Raising a lower bound with T1 and T2 operators, a few at a time: 6 electrons in 5 orbitals of methyl hydroperoxide with its C–O2 bond stretched to 3.00 Å

Methyl hydroperoxide (CH₄O₂, SMILES COO, with its heavy atoms numbered from the left), with its C–O2 bond stretched from 1.40 to 3.00 Å. Bond lengths in Å: C–H5 1.09. We keep 6 electrons in 5 atom-centred combinations of RHF/def2-SVP orbitals, and freeze the other 20. They are 1 = p(C→O2), 2 = p(O2→C), 3 = sp(C→H5), 4 = s(H5), 5 = pz(O2).

Let a_p and b_p remove an up and a down electron from orbital p, and E_pq = a_p†a_q + b_p†b_q. Then H = Σ h_pq E_pq + ½ Σ (pq|rs) (E_pq E_rs − δ_qr E_ps) is defined by these rounded integrals, with h_pq = h_qp and (pq|rs) = (qp|rs) = (rs|pq). Any others are set to zero. That can drop small repulsion integrals, apart from their mean field, which we add to h. With that and the rounding, this H is only a model of the active space. Energies are in millihartree.
h11 = −1873, h22 = −2638, h33 = −1988, h44 = −1651, h55 = −2658, h12 = 7, h13 = −81, h14 = 21, h23 = 4, h24 = −2, h34 = −427, h35 = −2, h45 = 1
(11|11) = 591, (11|22) = 218, (11|33) = 583, (11|44) = 361, (11|55) = 197, (22|22) = 749, (22|33) = 187, (22|44) = 155, (22|55) = 693, (33|33) = 807, (33|44) = 502, (33|55) = 170, (44|44) = 809, (44|55) = 145, (55|55) = 797
(12|12) = 4, (13|13) = 60, (14|14) = 6, (25|25) = 39, (34|34) = 16
(11|12) = −13, (11|13) = 15, (11|14) = 9, (11|23) = −2, (11|34) = −9, (22|12) = −12, (22|13) = 12, (22|14) = 6, (33|12) = −20, (33|13) = 3, (33|23) = −2, (33|34) = 11, (33|35) = −2, (44|12) = −6, (44|13) = −6, (44|14) = −24, (44|24) = −5, (44|34) = 31, (55|12) = −12, (55|13) = 10, (55|14) = 5
(12|13) = 2, (13|23) = −4, (14|34) = −3

E₀ is the lowest energy of this finite-basis H for 6 electrons with total spin 0. ⟨H⟩ is linear in the moments γ_pq = ⟨E_pq⟩ and Γ(pq|rs) = ⟨E_pq E_rs⟩ − δ_qr γ_ps, the spin-free one- and two-electron reduced density matrices (RDMs). As H is real, we can take the state to be real, with γ_pq = γ_qp and Γ(pq|rs) = Γ(rs|pq) = Γ(qp|sr). Minimizing ⟨H⟩ over all values of the moments that meet a chosen set of necessary conditions is a semidefinite program, and gives a lower bound (the variational 2-RDM method, or bootstrap).

Our operators are the excitations E_pq, the triplet excitations M_pq = √6 b_p†a_q, the singlet pairs S_pq = b_q a_p + b_p a_q, the triplet pairs T_pq = √6 a_q a_p, the hole pairs S† and T†, and c_p = √2 a_p and c†. The square roots only clear fractions. Averaging a state over all directions of its spin leaves γ and Γ unchanged, so we always do so, for trial states too. Then γ and Γ determine the averages of our operators' products, through ⟨a_p†a_q⟩ = γ_pq/2, ⟨a_p†b_r†b_s a_q⟩ = [2Γ(pq|rs) + Γ(ps|rq)]/6 and ⟨a_p†a_r†a_s a_q⟩ = [Γ(pq|rs) − Γ(ps|rq)]/6, and the same with a and b exchanged.

The N-representability conditions that we impose are:
- Sum rules, two for the number of electrons and one for the total spin: Σ γ_pp = 6, Σ_r Γ(pq|rr) = 5γ_pq and Σ_r Γ(pr|rq) = −γ_pq.
- The square O†O has ⟨O†O⟩ ≥ 0 for every real combination O of the operators in a chosen basis, so that their moment matrix ⟨A†B⟩ is positive semidefinite. It has a block for each type of operator, and the constant 1 counts as type E. Complete blocks give the P (S, T), Q (S†, T†) and G (E, M) conditions.

For a cubic operator O, the three-body terms cancel in the anticommutator {O†, O} = O†O + OO†, which we take as its square. So ⟨{O†, O}⟩ ≥ 0 is one more condition on the same moments (Erdahl). Cubic operators in the basis get blocks of their own, with entries ⟨{A†, B}⟩. The blocks Ec and Ma hold the products E_pq c_r (spin 1/2) and M_pq a_r (spin 3/2), and if complete they give the T2 condition. Sc and Ta hold S_pq c_r (spin 1/2) and T_pq a_r (spin 3/2), and give T1. Not all are independent, as S_pq c_r + S_qr c_p + S_rp c_q = 0.

This H is small enough to diagonalize, so we do that first. To make a trial state, we take the main kets of the exact lowest state, and optimize and round their amplitudes. This trial state, which we don't normalize, gives an upper bound. In its kets, pq creates the singlet pair a_p†b_q† + a_q†b_p†, and pp creates a_p†b_p†.
ψ = 200|12 34 55⟩ + 178|12 33 55⟩ + 146|12 44 55⟩ + 120|22 33 55⟩ + 111|22 34 55⟩ + 70|22 44 55⟩ + 27|11 34 55⟩ + 24|11 33 55⟩ − 22|24 33 55⟩ + 20|11 44 55⟩ + 16|23 44 55⟩ + 12|13 24 55⟩ − 8|11 22 55⟩ + 4|11 23 55⟩ + 3|14 22 55⟩ − 2|14 33 55⟩ − |11 22 34⟩
Its energy is U ≈ −9043.986. The orbitals hold 0.86, 1.14, 1.10, 0.90 and 2.00 electrons. By the gap we mean U minus the lower bound, and by a gain or loss a rise or fall of the lower bound. We also use E₀ to judge our progress and decide when to stop.

We start with every linear and quadratic operator in the basis. The bound is then −9046.238.

At each step we look for single operators or small groups that would rule out the current minimizer, and shortlist them, mainly by cheap estimates that use ψ. We try each candidate by solving again, and keep the one that raises the bound most per operator. Those that we show or work through are picked afterwards: the winner, and a sample that favours large gains and violations. Choices are made before rounding, and ties or very near ties are broken arbitrarily. Gains, losses and computed bounds follow from the rounded gaps, so a very small gain or loss shows as zero. Moments, matrix entries, weights and other diagnostics are each rounded from unrounded values, so they can disagree in the last digits, or show as zero when small. Numbers are computed in floating point unless they are called proved. Proved bounds are rounded outwards, and the windows between them come from the printed numbers. By the minimizer we mean the optimal moments, taken near their analytic centre if they aren't unique.

The dual solution is a certificate: it writes ⟨H⟩ as the bound plus nonnegative terms, such as weighted squares. A term's slack is its value in ψ, so the slacks add up to the gap and show where the bound, or ψ, falls short. In a tight certificate, an operator's square can therefore have a large weight only if the operator nearly annihilates ψ. A certificate's split into squares isn't unique, so squares that we quote in different places can come from different splits. If a square averages to −v at the minimizer, forcing it up to zero should raise the bound by about kv²/2, where k is its stiffness. A new operator often gains more than that, since it allows other squares too. One extra solve gives the stiffness of every square: 1/k = gᵀ(∇²Φ)⁻¹g, where g is the gradient of that average with respect to the independent moments, and Φ = −μ Σ log det is the interior-point solver's barrier, summed over the blocks and scalar inequalities, at the central path's point with μ = gap/200.

Step 1. The gap is 2.252. We try 22 candidates, and show 10.
Slack in each block or other part of the certificate, leaving out any that rounds to zero: E 1.15, M 0.39, S 0.19, S† 0.29, T† 0.23.
Terms with most slack, taking at most one from each block: the square of E44 + 0.84 E33 − 0.67 E31 − 1.64 + … with weight 45 has 0.7; the square of M33 + 0.69 M43 − 0.68 M34 − 0.14 M44 + … with weight 54 has 0.27; the square of T12† + 0.17 T34† − 0.09 T23† + … with weight 92 has 0.22.
(a) The minimizer has Γ(13|31) = −0.533 (−0.508 in ψ; coefficient 60 in ⟨H⟩, counting every term with this moment). For A = S13c4 and B = S14c3,
⟨{A†, A}⟩ = 4 − 2γ11 − 2γ33 − 2γ44 + 2Γ(11|33) + Γ(11|44) + 2Γ(13|31) + Γ(33|44) = 0.446
⟨{A†, B}⟩ = −2 + γ11 + γ33 + γ44 − Γ(11|33) − Γ(11|44) − Γ(13|31) − Γ(14|41) + Γ(34|43) = 0.586, ⟨{B†, B}⟩ = 4 − 2γ11 − 2γ33 − 2γ44 + Γ(11|33) + 2Γ(11|44) + 2Γ(14|41) + Γ(33|44) = 0.724
So O = A − 0.8B has ⟨{O†, O}⟩ = −0.028, against 0.0045 in ψ.
Adding S13c4 and S14c3 would give the enlarged matrix the lowest eigenvalue −0.017, whose eigenvector's square has stiffness 5600, which suggests a gain of 0.81. They gain 0.803, though neither helps alone.
(b) The minimizer has Γ(23|32) = −0.566 (−0.585 in ψ; coefficient 0 in ⟨H⟩) and Γ(34|43) = 0.581 (0.573 in ψ; coefficient 16 in ⟨H⟩). For A = M32a3 and B = M42a4,
⟨{A†, A}⟩ = 3γ33 − Γ(22|33) − 2Γ(23|32) − 3Γ(33|33) = 1.618
⟨{A†, B}⟩ = −Γ(33|44) − 2Γ(34|43) = −1.7574, ⟨{B†, B}⟩ = 3γ44 − Γ(22|44) − 2Γ(24|42) − 3Γ(44|44) = 1.896
So O = A + 0.9B has ⟨{O†, O}⟩ = −0.010, against 0.0053 in ψ.
Adding M32a3 and M42a4 would give eigenvalue −0.0057 and stiffness 38000, so we expect 0.62. They gain 0.530, though neither helps alone.
Gains from other candidates: E13c1, E13c4 and E14c3 → 0.183; M11a2, M32a3 and M41a3 → 0.134; M11a2, M32a3 and M42a4 → 0.699; M23a4 → 0.017; M23a4 and M41a3 → 0.315; S13c4, S14c3 and S44c2 → 0.920; S13c4 and S34c1 → 0.803; S14c3 and S34c1 → 0.803.
We keep S13c4 and S14c3. To see why S13c4 and S14c3 go together, note that (S13c4)†|12 34 55⟩ = (S14c3)†|12 34 55⟩ and (S13c4)†|13 24 55⟩ = −2 (S14c3)†|12 34 55⟩. In ψ, |12 34 55⟩ and |13 24 55⟩ have amplitudes 200 and 12, so they cancel in the adjoint of S13c4 − 0.88 S14c3. Its square averages to 0.0033 in ψ, against 0.49 for S13c4 alone. The new certificate has S14c3 in the square of S13c4 − 0.8 S14c3, with weight 48.

Step 2. The gap is 1.449. We try 36 candidates, and show 7.
Slack by part: E 0.46, M 0.10, S 0.12, S† 0.31, T† 0.23, Sc 0.23.
Terms with most slack: the square of E44 + 0.4 E33 − 0.33 E11 − 1.07 + … with weight 215 has 0.26; the square of S13c4 − 0.8 S14c3 with weight 48 has 0.23; the square of T12† − 0.08 T23† + 0.05 T34† + 0.03 T24† + … with weight 80 has 0.22.
(a) The minimizer has Γ(13|31) = −0.525 (−0.508 in ψ; coefficient 60 in ⟨H⟩). For A = S13c4, B = S14c3 and C = S33c2,
⟨{A†, A}⟩ = 4 − 2γ11 − 2γ33 − 2γ44 + 2Γ(11|33) + Γ(11|44) + 2Γ(13|31) + Γ(33|44) = 0.4560
⟨{A†, B}⟩ = −2 + γ11 + γ33 + γ44 − Γ(11|33) − Γ(11|44) − Γ(13|31) − Γ(14|41) + Γ(34|43) = 0.5726, ⟨{B†, B}⟩ = 4 − 2γ11 − 2γ33 − 2γ44 + Γ(11|33) + 2Γ(11|44) + 2Γ(14|41) + Γ(33|44) = 0.7190
⟨{A†, C}⟩ = 2Γ(13|42) = −0.600, ⟨{B†, C}⟩ = −2Γ(12|43) − 2Γ(13|42) = −0.691, ⟨{C†, C}⟩ = 8 − 4γ22 − 8γ33 + 4Γ(22|33) + 4Γ(33|33) = 1.80
So O = A − 0.75B + 0.04C has ⟨{O†, O}⟩ = −0.0021, against 0.0045 in ψ.
Adding S33c2 would give eigenvalue −0.0014 and stiffness 230000, so we expect 0.23. It gains 0.105.
(b) The minimizer has Γ(13|31) = −0.525 (−0.508 in ψ; coefficient 60 in ⟨H⟩). For A = S13c4, B = S14c3, C = S23c4 and D = S33c2,
⟨{A†, A}⟩ = 4 − 2γ11 − 2γ33 − 2γ44 + 2Γ(11|33) + Γ(11|44) + 2Γ(13|31) + Γ(33|44) = 0.4560
⟨{A†, B}⟩ = −2 + γ11 + γ33 + γ44 − Γ(11|33) − Γ(11|44) − Γ(13|31) − Γ(14|41) + Γ(34|43) = 0.5726, ⟨{B†, B}⟩ = 4 − 2γ11 − 2γ33 − 2γ44 + Γ(11|33) + 2Γ(11|44) + 2Γ(14|41) + Γ(33|44) = 0.7190
⟨{A†, C}⟩ = −2γ12 + 2Γ(12|33) + Γ(12|44) + 2Γ(13|32) = −0.031, ⟨{B†, C}⟩ = γ12 − Γ(12|33) − Γ(12|44) − Γ(13|32) − Γ(14|42) = 0.001, ⟨{C†, C}⟩ = 4 − 2γ22 − 2γ33 − 2γ44 + 2Γ(22|33) + Γ(22|44) + 2Γ(23|32) + Γ(33|44) = 0.72
⟨{A†, D}⟩ = 2Γ(13|42) = −0.600, ⟨{B†, D}⟩ = −2Γ(12|43) − 2Γ(13|42) = −0.691, ⟨{C†, D}⟩ = 2γ34 + 2Γ(23|42) − 2Γ(33|34) = −0.27, ⟨{D†, D}⟩ = 8 − 4γ22 − 8γ33 + 4Γ(22|33) + 4Γ(33|33) = 1.80
So O = A − 0.73B + 0.1C + 0.06D has ⟨{O†, O}⟩ = −0.0042, against 0.0054 in ψ.
Adding S23c4 and S33c2 would give eigenvalue −0.0033 and stiffness 63000, so we expect 0.34. They gain 0.239, and separately they gain 0.065 and 0.105.
Gains from other candidates: M12a3 and M13a4 → 0.016; S11c2 → 0.007; S14c2 → 0.040; S33c2 and S34c2 → 0.228; S44c2 → 0.117.
We keep S23c4 and S33c2. The new certificate has S33c2 in the square of S13c4 − 0.76 S14c3 + 0.06 S23c4 + 0.05 S33c2, with weight 56.

Step 3. The gap is 1.210. We try 34 candidates, and show 11.
(a) The minimizer has Γ(14|41) = −0.334 (−0.347 in ψ; coefficient 6 in ⟨H⟩). For A = M13a4 and B = M12a3,
⟨{A†, A}⟩ = 3γ11 − 2Γ(11|33) − 2Γ(11|44) − Γ(13|31) − Γ(14|41) + Γ(33|44) − Γ(34|43) = 0.0135
⟨{A†, B}⟩ = 2Γ(11|24) + Γ(12|41) + Γ(23|34) − Γ(24|33) = 0.0906, ⟨{B†, B}⟩ = 3γ11 − 2Γ(11|22) − 2Γ(11|33) − Γ(12|21) − Γ(13|31) + Γ(22|33) − Γ(23|32) = 0.576
So O = A − 0.16B has ⟨{O†, O}⟩ = −0.00075, against 0.0019 in ψ.
Adding M12a3 and M13a4 would give eigenvalue −0.00071 and stiffness 27000, so we expect 0.007. They gain 0.007, though neither helps alone.
(b) The minimizer has γ24 = −0.043 (−0.033 in ψ; coefficient −4 in ⟨H⟩) and Γ(13|24) = 0.022 (0.009 in ψ; coefficient 0 in ⟨H⟩). For A = S11c2, B = S11c4 and C = S13c4,
⟨{A†, A}⟩ = 8 − 8γ11 − 4γ22 + 4Γ(11|11) + 4Γ(11|22) = 0.0181
⟨{A†, B}⟩ = −4γ24 + 4Γ(11|24) = 0.121, ⟨{B†, B}⟩ = 8 − 8γ11 − 4γ44 + 4Γ(11|11) + 4Γ(11|44) = 0.77
⟨{A†, C}⟩ = 2Γ(13|24) = 0.043, ⟨{B†, C}⟩ = −4γ13 + 4Γ(11|13) + 2Γ(13|44) = −0.06, ⟨{C†, C}⟩ = 4 − 2γ11 − 2γ33 − 2γ44 + 2Γ(11|33) + Γ(11|44) + 2Γ(13|31) + Γ(33|44) = 0.47
So O = A − 0.2B − 0.1C has ⟨{O†, O}⟩ = −0.0058, against 0.0030 in ψ.
Adding S11c2 and S11c4 would give eigenvalue −0.011 and stiffness 2900, so we expect 0.18. They gain 0.209, and separately they gain 0.010 and 0.018.
(c) The minimizer has γ24 = −0.043 (−0.033 in ψ; coefficient −4 in ⟨H⟩) and Γ(13|23) = 0.023 (0.010 in ψ; coefficient −8 in ⟨H⟩). For A = S11c2, B = S11c4 and C = S33c1,
⟨{A†, A}⟩ = 8 − 8γ11 − 4γ22 + 4Γ(11|11) + 4Γ(11|22) = 0.0181
⟨{A†, B}⟩ = −4γ24 + 4Γ(11|24) = 0.121, ⟨{B†, B}⟩ = 8 − 8γ11 − 4γ44 + 4Γ(11|11) + 4Γ(11|44) = 0.77
⟨{A†, C}⟩ = −4Γ(13|23) = −0.093, ⟨{B†, C}⟩ = −4Γ(13|43) = −0.12, ⟨{C†, C}⟩ = 8 − 4γ11 − 8γ33 + 4Γ(11|33) + 4Γ(33|33) = 1.52
So O = A − 0.15B + 0.05C has ⟨{O†, O}⟩ = −0.0046, against 0.0040 in ψ.
Adding S11c2, S11c4 and S33c1 would give eigenvalue −0.013 and stiffness 2500, so we expect 0.21. They gain 0.264, and separately they gain 0.010, 0.018 and 0.000.
Gains from other candidates: S11c2 and S11c3 → 0.151; S11c2, S11c4 and S22c1 → 0.246; S11c3 → 0.020; S12c4 → 0.048; S14c2 → 0.049; S22c3 → 0.020; S24c1 → 0.048; S44c2 → 0.054.
We keep S11c2 and S11c4. Note that (S11c2)†|24 33 55⟩ = −(S11c4)†|22 33 55⟩. These kets have amplitudes −22 and 120 in ψ, so they cancel in the adjoint of S11c2 − 0.18 S11c4. Its square averages to 0.0029 in ψ, against 0.022 for S11c2 alone. The new certificate has S11c4 in the square of S11c2 − 0.43 S13c4 + 0.28 S14c3 − 0.16 S11c4 + …, with weight 31, and its cross terms with S11c4 supply −5.5 of the coefficient −6 of Γ(14|43) in ⟨H⟩.

Step 4. The gap is 1.001. We try 44 candidates, and show 11.
(a) The minimizer has γ24 = −0.038 (−0.033 in ψ; coefficient −4 in ⟨H⟩). For A = S11c2, B = S11c4, C = S14c3 and D = S24c1,
⟨{A†, A}⟩ = 8 − 8γ11 − 4γ22 + 4Γ(11|11) + 4Γ(11|22) = 0.02009
⟨{A†, B}⟩ = −4γ24 + 4Γ(11|24) = 0.1178, ⟨{B†, B}⟩ = 8 − 8γ11 − 4γ44 + 4Γ(11|11) + 4Γ(11|44) = 0.762
⟨{A†, C}⟩ = 2Γ(14|23) = 0.0255, ⟨{B†, C}⟩ = 2γ13 − 2Γ(11|13) + 2Γ(14|43) = −0.048, ⟨{C†, C}⟩ = 4 − 2γ11 − 2γ33 − 2γ44 + Γ(11|33) + 2Γ(11|44) + 2Γ(14|41) + Γ(33|44) = 0.70
⟨{A†, D}⟩ = 2γ14 − 2Γ(11|14) − 2Γ(12|24) − 2Γ(14|22) = 0.0929, ⟨{B†, D}⟩ = 2γ12 − 2Γ(11|12) − 2Γ(12|44) − 2Γ(14|42) = 0.443, ⟨{C†, D}⟩ = γ23 + Γ(12|31) − Γ(23|44) − Γ(24|43) = 0.06, ⟨{D†, D}⟩ = 4 − 2γ11 − 2γ22 − 2γ44 + Γ(11|22) + Γ(11|44) + 2Γ(22|44) + 2Γ(24|42) = 0.75
So O = A − 0.13B − 0.04C − 0.04D has ⟨{O†, O}⟩ = −0.00051, against 0.0015 in ψ.
Adding S24c1 would give eigenvalue −0.0017 and stiffness 25000, so we expect 0.036. It gains 0.068.
(b) The minimizer has γ24 = −0.038 (−0.033 in ψ; coefficient −4 in ⟨H⟩) and Γ(44|44) = 0.3143 (0.3177 in ψ). For A = S11c2, B = S44c3 and C = S11c4,
⟨{A†, A}⟩ = 8 − 8γ11 − 4γ22 + 4Γ(11|11) + 4Γ(11|22) = 0.0201
⟨{A†, B}⟩ = 0, ⟨{B†, B}⟩ = 8 − 4γ33 − 8γ44 + 4Γ(33|44) + 4Γ(44|44) = 0.0073
⟨{A†, C}⟩ = −4γ24 + 4Γ(11|24) = 0.118, ⟨{B†, C}⟩ = −4Γ(13|14) = 0.037, ⟨{C†, C}⟩ = 8 − 8γ11 − 4γ44 + 4Γ(11|11) + 4Γ(11|44) = 0.76
So O = A + 0.7B − 0.2C has ⟨{O†, O}⟩ = −0.0035, against 0.0023 in ψ.
Adding S44c3 would give eigenvalue −0.0026 and stiffness 16000, so we expect 0.054. It gains 0.068.
Gains from other candidates: S12c3 → 0.044; S12c3, S24c1 and S44c1 → 0.145; S12c4 → 0.063; S13c2 → 0.046; S14c2 → 0.058; S22c1 → 0.037; S33c1 → 0.055; S44c2 → 0.032; S55c1 → 0.007.
We keep S24c1, which takes three electrons from p(C→O2), p(O2→C) and s(H5).

Step 5. The gap is 0.933. We try 43 candidates, and show 8.
Terms with most slack: the square of E44 + 0.47 E34 − 0.38 E43 − 0.95 + … with weight 275 has 0.18; the square of T12† + 0.3 T34† − 0.13 T23† + 0.04 T14† + … with weight 64 has 0.14; the square of S11† + 0.57 S12† + 0.45 S33† + 0.39 S34† + … with weight 18 has 0.10.
(a) The minimizer has Γ(12|44) = 0.515 (0.524 in ψ; coefficient −12 in ⟨H⟩) and Γ(24|42) = −0.550 (−0.543 in ψ; coefficient 0 in ⟨H⟩). For A = S24c1, B = S22c3, C = S11c4 and D = S14c3,
⟨{A†, A}⟩ = 4 − 2γ11 − 2γ22 − 2γ44 + Γ(11|22) + Γ(11|44) + 2Γ(22|44) + 2Γ(24|42) = 0.7471
⟨{A†, B}⟩ = 2Γ(13|42) = −0.6015, ⟨{B†, B}⟩ = 8 − 8γ22 − 4γ33 + 4Γ(22|22) + 4Γ(22|33) = 0.7521
⟨{A†, C}⟩ = 2γ12 − 2Γ(11|12) − 2Γ(12|44) − 2Γ(14|42) = 0.4452, ⟨{B†, C}⟩ = 0, ⟨{C†, C}⟩ = 8 − 8γ11 − 4γ44 + 4Γ(11|11) + 4Γ(11|44) = 0.7628
⟨{A†, D}⟩ = γ23 + Γ(12|31) − Γ(23|44) − Γ(24|43) = 0.052, ⟨{B†, D}⟩ = 4Γ(12|42) = −0.005, ⟨{C†, D}⟩ = 2γ13 − 2Γ(11|13) + 2Γ(14|43) = −0.054, ⟨{D†, D}⟩ = 4 − 2γ11 − 2γ33 − 2γ44 + Γ(11|33) + 2Γ(11|44) + 2Γ(14|41) + Γ(33|44) = 0.70
So O = A + 0.8B − 0.6C − 0.1D has ⟨{O†, O}⟩ = −0.0027, against 0.013 in ψ.
Adding S22c3 would give eigenvalue −0.0070 and stiffness 880, so we expect 0.022. It gains 0.025.
(b) The minimizer has Γ(44|44) = 0.3145 (0.3177 in ψ) and Γ(13|14) = −0.009 (−0.005 in ψ; coefficient 0 in ⟨H⟩). For A = S11c2, B = S44c3 and C = S11c4,
⟨{A†, A}⟩ = 8 − 8γ11 − 4γ22 + 4Γ(11|11) + 4Γ(11|22) = 0.0205
⟨{A†, B}⟩ = 0, ⟨{B†, B}⟩ = 8 − 4γ33 − 8γ44 + 4Γ(33|44) + 4Γ(44|44) = 0.0072
⟨{A†, C}⟩ = −4γ24 + 4Γ(11|24) = 0.1181, ⟨{B†, C}⟩ = −4Γ(13|14) = 0.036, ⟨{C†, C}⟩ = 8 − 8γ11 − 4γ44 + 4Γ(11|11) + 4Γ(11|44) = 0.763
So O = A + 0.7B − 0.2C has ⟨{O†, O}⟩ = −0.0028, against 0.0023 in ψ.
Adding S44c3 would give eigenvalue −0.0023 and stiffness 18000, so we expect 0.048. It gains 0.065.
Gains from other candidates: S11c3 → 0.018; S12c3, S22c4 and S44c1 → 0.165; S12c3, S44c1 and S44c2 → 0.172; S13c2, S44c1 and S44c2 → 0.158; S23c1 → 0.005; S55c1 → 0.008.
We keep S44c3, which takes three electrons from sp(C→H5) and s(H5).

Step 6. The gap is 0.868. We try 42 candidates, and show 10.
add | lowest eigenvector of the enlarged matrix | eigenvalue −v | eigenvector's square in ψ | k | kv²/2 | gain
S12c3 | 0.6 S11c4 + 0.5 S11c2 − 0.4 S24c1 − 0.3 S12c3 + … | −0.0039 | 0.0051 | 1400 | 0.011 | 0.017
S12c3, S22c4, S33c1 | 0.7 S11c4 − 0.5 S24c1 + 0.4 S11c2 − 0.2 S12c3 + … | −0.010 | 0.0019 | 2100 | 0.11 | 0.190
S13c2 | 0.6 S11c4 + 0.5 S13c2 − 0.4 S24c1 + 0.4 S11c2 + … | −0.0058 | 0.0025 | 1600 | 0.027 | 0.027
S13c2, S44c1, S44c2 | 0.6 S11c4 + 0.5 S13c2 − 0.3 S24c1 + 0.3 S11c2 + … | −0.010 | 0.0017 | 1400 | 0.070 | 0.187
S22c3 | 0.7 S24c1 + 0.5 S22c3 − 0.4 S11c4 − 0.2 S44c3 + … | −0.0075 | 0.0013 | 1000 | 0.028 | 0.041
S23c1, S24c3, S44c1 | 0.5 S24c3 − 0.4 S23c4 + 0.4 S11c4 − 0.3 S13c4 + … | −0.0094 | 0.00093 | 2000 | 0.088 | 0.216
S24c3 | 0.6 S24c3 − 0.5 S23c4 − 0.5 S13c4 + 0.4 S14c3 + … | −0.0061 | 0.0011 | 2200 | 0.041 | 0.031
S33c1 | 0.8 S44c3 + 0.5 S13c4 − 0.3 S14c3 − 0.06 S33c1 + … | −0.00050 | 0.00076 | 26000 | 0.003 | 0.004
S34c2 | 0.7 S23c4 + 0.5 S13c4 − 0.4 S14c3 + 0.3 S34c2 + … | −0.0036 | 0.00058 | 6400 | 0.041 | 0.031
S44c2 | 0.6 S13c4 + 0.4 S11c2 − 0.4 S14c3 − 0.3 S44c2 + … | −0.0022 | 0.0019 | 3700 | 0.009 | 0.013
We keep S23c1, S24c3 and S44c1.

Step 7. The gap is 0.652. We try 36 candidates, and show 7.
The minimizer has Γ(34|44) = 0.4261 (0.4283 in ψ; coefficient 62 in ⟨H⟩). For A = S33c4, B = S44c3, C = S14c3 and D = S44c1,
⟨{A†, A}⟩ = 8 − 8γ33 − 4γ44 + 4Γ(33|33) + 4Γ(33|44) = 0.0140
⟨{A†, B}⟩ = 4γ34 − 4Γ(33|34) − 4Γ(34|44) = −0.0066, ⟨{B†, B}⟩ = 8 − 4γ33 − 8γ44 + 4Γ(33|44) + 4Γ(44|44) = 0.0079
⟨{A†, C}⟩ = 2γ13 − 2Γ(13|33) − 2Γ(13|44) − 2Γ(14|43) = 0.0547, ⟨{B†, C}⟩ = −4γ14 + 2Γ(14|33) + 4Γ(14|44) = −0.0315, ⟨{C†, C}⟩ = 4 − 2γ11 − 2γ33 − 2γ44 + Γ(11|33) + 2Γ(11|44) + 2Γ(14|41) + Γ(33|44) = 0.686
⟨{A†, D}⟩ = −4Γ(13|43) = −0.111, ⟨{B†, D}⟩ = −4γ13 + 4Γ(13|44) = 0.082, ⟨{C†, D}⟩ = 2γ34 + 2Γ(13|41) − 2Γ(34|44) = 0.265, ⟨{D†, D}⟩ = 8 − 4γ11 − 8γ44 + 4Γ(11|44) + 4Γ(44|44) = 1.80
So O = A − 0.8B − 0.2C + 0.12D has ⟨{O†, O}⟩ = −0.0041, against 0.0039 in ψ.
Adding S33c4 would give eigenvalue −0.0051 and stiffness 7200, so we expect 0.094. It gains 0.153.
Gains from other candidates: S12c3 → 0.020; S12c4 → 0.049; S14c2 → 0.049; S22c3 → 0.034; S33c1 → 0.073; S44c2 → 0.029.
We keep S33c4, which takes three electrons from sp(C→H5) and s(H5). The new certificate has S33c4 in the square of S33c4 − 0.74 S44c3 + 0.14 S11c2 − 0.13 S14c3 + …, with weight 42, and its cross terms with S33c4 supply −248 of the coefficient −854 of γ34 in ⟨H⟩.

Step 8. The gap is 0.499. We try 40 candidates, and show 7.
Slack by part: E 0.25, M 0.01, S 0.02, S† 0.12, T† 0.03, Sc 0.07.
add | eigenvector | −v | in ψ | k | kv²/2 | gain
M21a4, M22a3, M22a4 | 0.9 M21a4 − 0.4 M22a3 + 0.2 M22a4 | −0.0012 | 0.0057 | 1800 | 0.001 | 0.001
S11c3 | 0.5 S13c4 − 0.5 S44c3 + 0.4 S11c3 − 0.4 S14c3 + … | −0.0029 | 0.0012 | 2900 | 0.012 | 0.032
S13c2 | 0.6 S13c2 + 0.6 S11c4 − 0.3 S24c1 + 0.2 S11c2 + … | −0.0053 | 0.0014 | 2100 | 0.029 | 0.053
S22c4 | 0.6 S11c4 − 0.5 S24c1 − 0.4 S22c4 − 0.3 S24c3 + … | −0.0046 | 0.00022 | 4500 | 0.048 | 0.056
S33c1 | 0.5 S33c1 − 0.5 S44c1 − 0.4 S13c4 + 0.4 S14c3 + … | −0.0063 | 0.00060 | 490 | 0.010 | 0.067
S34c5 | 0.8 S33c4 − 0.6 S44c3 − 0.1 S14c3 + 0.012 S34c5 + … | −0.00035 | 0.00044 | 160000 | 0.010 | 0.017
S44c2 | 0.5 S33c2 − 0.5 S44c2 + 0.5 S23c4 − 0.4 S24c3 + … | −0.0055 | 0.00063 | 480 | 0.007 | 0.023
We keep S33c1, which takes three electrons from p(C→O2) and sp(C→H5). Note that (S33c1)†|12 44 55⟩ = (S44c1)†|12 33 55⟩. These kets have amplitudes 146 and 178 in ψ, so they cancel in the adjoint of S33c1 − 0.82 S44c1. Its square averages to 0.11 in ψ, against 1.5 for S33c1 alone. The new certificate has S33c1 in the square of S44c1 − S33c1 + 0.15 S24c3 + 0.03 S33c4 + …, with weight 49, and its cross terms with S33c1 supply 11 of the coefficient 42 of γ14 in ⟨H⟩.

Step 9. The gap is 0.432. We try 40 candidates, and show 7.
Terms with most slack: the square of E11 + 0.81 E33 − 0.4 E34 − 1.7 + … with weight 105 has 0.12; the square of S11† + 0.61 S12† + 0.47 S13† + 0.34 S23† + … with weight 13 has 0.07.
add | eigenvector | −v | in ψ | k | kv²/2 | gain
S11c3 | 0.4 S44c3 − 0.4 S11c3 + 0.4 S14c3 − 0.4 S13c4 + … | −0.0022 | 0.00040 | 5600 | 0.014 | 0.025
S13c5 | 0.5 S24c3 − 0.4 S13c4 − 0.4 S23c4 − 0.019 S13c5 + … | −0.00030 | 0.00047 | 120000 | 0.005 | 0.010
S22c3 | 0.6 S24c1 + 0.6 S22c3 − 0.3 S11c2 − 0.3 S11c4 + … | −0.0045 | 0.0014 | 2900 | 0.029 | 0.044
S22c4 | 0.6 S11c4 − 0.5 S24c1 − 0.4 S22c4 − 0.3 S24c3 + … | −0.0046 | 0.00023 | 6300 | 0.067 | 0.077
S24c5 | 0.5 S24c3 + 0.5 S11c2 − 0.4 S23c4 − 0.013 S24c5 + … | −0.00016 | 0.00048 | 290000 | 0.004 | 0.005
S33c5 | 0.8 S33c4 − 0.6 S44c3 − 0.1 S14c3 + 0.015 S33c5 + … | −0.00050 | 0.00062 | 110000 | 0.014 | 0.023
S34c5 | 0.8 S33c4 − 0.6 S44c3 + 0.1 S44c1 + 0.014 S34c5 + … | −0.00045 | 0.00058 | 130000 | 0.013 | 0.022
We keep S22c4, which takes three electrons from p(O2→C) and s(H5).

Step 10. The gap is 0.355. We try 38 candidates, and show 10.
add | eigenvector | −v | in ψ | k | kv²/2 | gain
S11c3 | 0.4 S44c3 − 0.4 S11c3 − 0.4 S13c4 + 0.4 S33c4 + … | −0.0022 | 0.00036 | 3500 | 0.008 | 0.032
S11c5 | 0.6 S44c1 − 0.6 S33c1 + 0.2 S23c4 − 0.07 S11c5 + … | −0.00034 | 0.00061 | 9100 | 0.001 | 0.002
S12c3 | 0.5 S11c4 − 0.4 S23c1 − 0.4 S12c3 − 0.4 S24c1 + … | −0.0018 | 0.00026 | 18000 | 0.029 | 0.039
S12c4 | 0.6 S11c4 − 0.4 S22c4 + 0.4 S44c3 + 0.3 S12c4 + … | −0.0017 | 0.00027 | 21000 | 0.030 | 0.037
S13c2 | 0.6 S13c2 + 0.5 S11c4 − 0.4 S24c1 + 0.3 S11c2 + … | −0.0025 | 0.00026 | 9100 | 0.028 | 0.039
S13c5 | 0.7 S24c3 − 0.6 S23c4 − 0.3 S13c4 − 0.023 S13c5 + … | −0.00044 | 0.00064 | 78000 | 0.008 | 0.012
S14c2 | 0.5 S11c4 + 0.5 S44c3 − 0.4 S22c4 − 0.4 S14c2 + … | −0.0018 | 0.00027 | 17000 | 0.028 | 0.037
S14c5 | 0.7 S24c3 − 0.6 S23c4 − 0.3 S13c4 − 0.021 S14c5 + … | −0.00040 | 0.00065 | 76000 | 0.006 | 0.010
S15c3 | 0.7 S24c3 − 0.6 S23c4 − 0.3 S13c4 + 0.022 S15c3 + … | −0.00044 | 0.00059 | 65000 | 0.006 | 0.010
S22c3 | 0.5 S33c4 − 0.4 S24c1 + 0.3 S44c3 − 0.3 S22c3 + … | −0.0011 | 0.00025 | 10000 | 0.006 | 0.013
We keep S12c3, which takes three electrons from p(C→O2), p(O2→C) and sp(C→H5). Note that S23c1|12 34 55⟩ = −0.5 S12c3|12 34 55⟩ and S23c1|13 24 55⟩ = −0.5 S12c3|12 34 55⟩. In ψ, |12 34 55⟩ and |13 24 55⟩ have amplitudes 200 and 12, so they cancel in S23c1 + 0.53 S12c3. Its square averages to 0.0056 in ψ, against 0.94 for S23c1 alone. The new certificate has S12c3 in the square of S44c3 − 0.8 S23c1 + 0.65 S11c2 − 0.6 S12c3 + …, with weight 13, and its cross terms with S12c3 supply 13 of the coefficient 60 of Γ(13|31) in ⟨H⟩.

Step 11. The gap is 0.316. We try 35 candidates, and show 8.
add | eigenvector | −v | in ψ | k | kv²/2 | gain
S11c3 | 0.6 S11c4 + 0.4 S11c3 − 0.3 S44c3 − 0.3 S33c4 + … | −0.0028 | 0.00075 | 1600 | 0.006 | 0.018
S11c5, S12c5 | 0.6 S11c5 − 0.5 S44c1 + 0.5 S33c1 − 0.2 S33c4 + … | −0.0029 | 0.0014 | 200 | 0.001 | 0.016
S12c4 | 0.6 S11c4 − 0.4 S22c4 + 0.4 S44c3 + 0.3 S12c4 + … | −0.0012 | 0.00017 | 20000 | 0.014 | 0.023
S22c3 | 0.6 S11c4 − 0.4 S22c4 + 0.4 S22c3 − 0.3 S33c4 + … | −0.0016 | 0.00031 | 1600 | 0.002 | 0.008
S23c5 | 0.6 S24c3 − 0.5 S23c4 − 0.4 S11c4 − 0.02 S23c5 + … | −0.00052 | 0.00065 | 54000 | 0.007 | 0.012
S34c5 | 0.7 S33c4 − 0.6 S44c3 − 0.2 S14c3 + 0.014 S34c5 + … | −0.00045 | 0.00051 | 130000 | 0.013 | 0.020
S45c1 | 0.5 S23c1 + 0.4 S12c3 − 0.4 S11c4 + 0.021 S45c1 + … | −0.00032 | 0.00056 | 48000 | 0.002 | 0.006
S45c3 | 0.7 S33c4 − 0.6 S44c3 − 0.2 S14c3 − 0.03 S45c3 + … | −0.00041 | 0.00048 | 140000 | 0.012 | 0.019
We keep S12c4, which takes three electrons from p(C→O2), p(O2→C) and s(H5).

Step 12. The gap is 0.293. We try 32 candidates, and show 9.
Slack by part: E 0.089, M 0.027, S 0.018, S† 0.078, T† 0.034, Sc 0.047.
Terms with most slack: the square of E33 + 0.8 E11 − 0.63 E34 − 1.47 + … with weight 112 has 0.08; the square of S22† + 0.72 S34† + 0.61 S33† + 0.5 S11† + … with weight 28 has 0.05.
add | eigenvector | −v | in ψ | k | kv²/2 | gain
S11c3 | 0.7 S11c4 + 0.4 S11c3 − 0.3 S22c4 − 0.2 S33c4 + … | −0.0036 | 0.00053 | 1100 | 0.007 | 0.015
S11c5, S25c1 | 0.6 S11c5 − 0.5 S44c1 + 0.5 S33c1 + 0.2 S25c1 + … | −0.0040 | 0.0015 | 160 | 0.001 | 0.015
S15c4 | 0.6 S24c3 − 0.6 S23c4 − 0.2 S13c4 + 0.025 S15c4 + … | −0.00046 | 0.00056 | 77000 | 0.008 | 0.013
S25c3 | 0.6 S24c3 − 0.5 S23c4 − 0.3 S11c4 + 0.018 S25c3 + … | −0.00037 | 0.00050 | 52000 | 0.004 | 0.010
S33c5 | 0.7 S33c4 − 0.6 S44c3 − 0.2 S14c3 + 0.016 S33c5 + … | −0.00052 | 0.00057 | 98000 | 0.013 | 0.022
S34c5 | 0.7 S33c4 − 0.7 S44c3 − 0.2 S14c3 + 0.014 S34c5 + … | −0.00045 | 0.00050 | 120000 | 0.012 | 0.020
S44c2 | 0.5 S44c2 − 0.5 S33c2 + 0.5 S11c4 + 0.3 S11c2 + … | −0.0014 | 0.00041 | 11000 | 0.011 | 0.018
S45c1 | 0.6 S33c1 − 0.6 S44c1 − 0.3 S23c1 − 0.011 S45c1 + … | −0.000074 | 0.00045 | 360000 | 0.001 | 0.003
S45c3 | 0.7 S33c4 − 0.7 S44c3 − 0.1 S14c3 − 0.03 S45c3 + … | −0.00041 | 0.00046 | 140000 | 0.012 | 0.019
We keep S33c5, which takes three electrons from sp(C→H5) and pz(O2).

In tables, O combines the new operators, and perhaps some already in the basis, so that its square has a negative average at the minimizer.

Steps 13 to 19, showing only what we keep:
step | gap | add | O | ⟨{O†, O}⟩ | in ψ | gain
13 | 0.271 | S44c2 | (no short one found with round coefficients and a sizeable violation) | – | – | 0.021
14 | 0.250 | S11c3 | S11c4 + 0.8 S11c3 − 0.7 S22c4 + 0.5 S24c1 + 0.38 S12c4 | −0.0031 | 0.010 | 0.017
15 | 0.233 | S15c4 | (no short one found with round coefficients and a sizeable violation) | – | – | 0.011
16 | 0.222 | S22c3 | S44c3 + 0.6 S33c4 − 0.51 S11c3 + 0.3 S22c3 − 0.22 S11c4 − 0.09 S12c3 | −0.00031 | 0.00046 | 0.009
17 | 0.213 | S44c5 | (no short one found with round coefficients and a sizeable violation) | – | – | 0.005
18 | 0.208 | S55c1 | (no short one found with round coefficients and a sizeable violation) | – | – | 0.004
19 | 0.204 | S23c5 | (no short one found with round coefficients and a sizeable violation) | – | – | 0.003

At step 18 we also tried adding many operators at once and pruning them, but got no better small group. With 24 operators added, the bound is −9044.187 and the gap is 0.201. We stop here, after trying two more steps and undoing them, because they gain little per operator. The first one's best candidate, S14c5, would gain only 0.001. Adding many operators at once and pruning them gives no better small group.

To judge what completing one block would gain, we can add up kv²/2 over the negative eigenvectors that it would have at the last minimizer:
block | lowest eigenvalue | Σ kv²/2 | gain
Ec | −0.0044 | 0.23 | 0.144
Ma | −0.0013 | 0.005 | 0.011
Sc | −0.0021 | 0.003 | 0.008
Ta | 0 | 0 | 0.000
Completing every cubic block would leave a gap of 0.057.

To see which of the first 18 choices still matter, we take each out of the final basis in turn:
operators | gain when added | loss if removed now
S13c4, S14c3 | 0.803 | 0.462
S23c4, S33c2 | 0.239 | 0.083
S11c2, S11c4 | 0.209 | 0.087
S24c1 | 0.068 | 0.005
S44c3 | 0.065 | 0.151
S23c1, S24c3, S44c1 | 0.216 | 0.102
S33c4 | 0.153 | 0.119
S33c1 | 0.067 | 0.024
S22c4 | 0.077 | 0.037
S12c3 | 0.039 | 0.024
S12c4 | 0.023 | 0.019
S33c5 | 0.022 | 0.007
S44c2 | 0.021 | 0.027
S11c3 | 0.017 | 0.026
S15c4 | 0.011 | 0.006
S22c3 | 0.009 | 0.012
S44c5 | 0.005 | 0.004
S55c1 | 0.004 | 0.004

A cheaper search takes the candidate with the highest score per operator at each step, without trying the others. Let −v be the lowest eigenvalue that the candidate's block would have at the minimizer, and s the average in ψ of that eigenvector's square. To offset the factors √6, we divide the violations in blocks Ma and Ta by 1.5 before comparing them. From the same start, each score picks up to 13 operators, and stops sooner if it finds no candidate that fits. These are its picks, and the gap after each:
By the violation v: S13c4 and S14c3 → 1.449; S11c2 and S11c4 → 1.301; S22c1 → 1.187; S13c2, S24c1 and S44c1 → 0.969; S33c1 → 0.906; S14c2 → 0.785; S33c4 → 0.740; S44c3 → 0.496; S22c4 → 0.439.
By the relative violation v/(v + s): S14c3 and S34c1 → 1.449; S44c2 → 1.332; S14c2 → 1.293; S33c4 → 1.258; S44c1 → 1.218; S11c3 → 1.009; S44c3 → 0.746; S33c1 → 0.678; S23c4 → 0.611; S34c2 → 0.503; S22c4 → 0.473; S11c2 → 0.436.
By their product v²/(v + s): S13c4 and S14c3 → 1.449; S11c2, S11c4 and S33c1 → 1.195; S44c1 → 1.166; S13c2 and S24c1 → 0.949; S23c4 and S44c2 → 0.780; S24c3 → 0.636; S33c2 → 0.554; S33c4 → 0.479.
By the estimate kv²/2, capped at gap × v/(v + s): S14c3 and S34c1 → 1.449; S44c2 → 1.332; S34c2 → 1.278; S11c2, S23c1, S33c2 and S44c1 → 0.968; S12c4 → 0.828; S33c1 → 0.739; S11c4 and S22c4 → 0.642; S33c4 → 0.564.
The search above left 0.432 after 13 operators.

The sum-of-squares certificate for the conditions that we chose, rounded to rational numbers and verified in exact arithmetic, proves E₀ ≥ −9044.188. These are some of its main squares:
weight | operator | slack
64 | S44c3 − 0.41 S33c4 + 0.29 S13c4 − 0.15 S14c3 + … | 0.010
45 | S13c4 − 0.82 S14c3 + 0.22 S23c4 + 0.22 S33c4 + … | 0.006
20 | S11c2 − 0.31 S33c2 + 0.29 S11c3 + 0.29 S44c2 + … | 0.004
17 | S33c2 − 0.93 S44c2 − 0.6 S33c1 + 0.54 S11c3 + … | 0.020
13 | S11c4 − 0.62 S22c4 + 0.42 S33c4 + 0.38 S12c4 + … | 0.007
7.0 | S33c1 + 0.97 S24c3 − 0.94 S23c4 − 0.92 S44c1 + … | 0.006
Note that S24c3|12 34 55⟩ = S23c4|12 34 55⟩ and S24c3|13 24 55⟩ = −2 S23c4|12 34 55⟩. In ψ, |12 34 55⟩ and |13 24 55⟩ have amplitudes 200 and 12, so they cancel in S24c3 − 0.88 S23c4. Its square averages to 0.043 in ψ, against 0.51 for S24c3 alone.

With the trial state, we have proved −9044.188 ≤ E₀ ≤ −9043.986, a window of 0.202. Our earlier diagonalization gave E₀ ≈ −9044.043, so the lower bound is off by 0.145 and the upper by 0.057.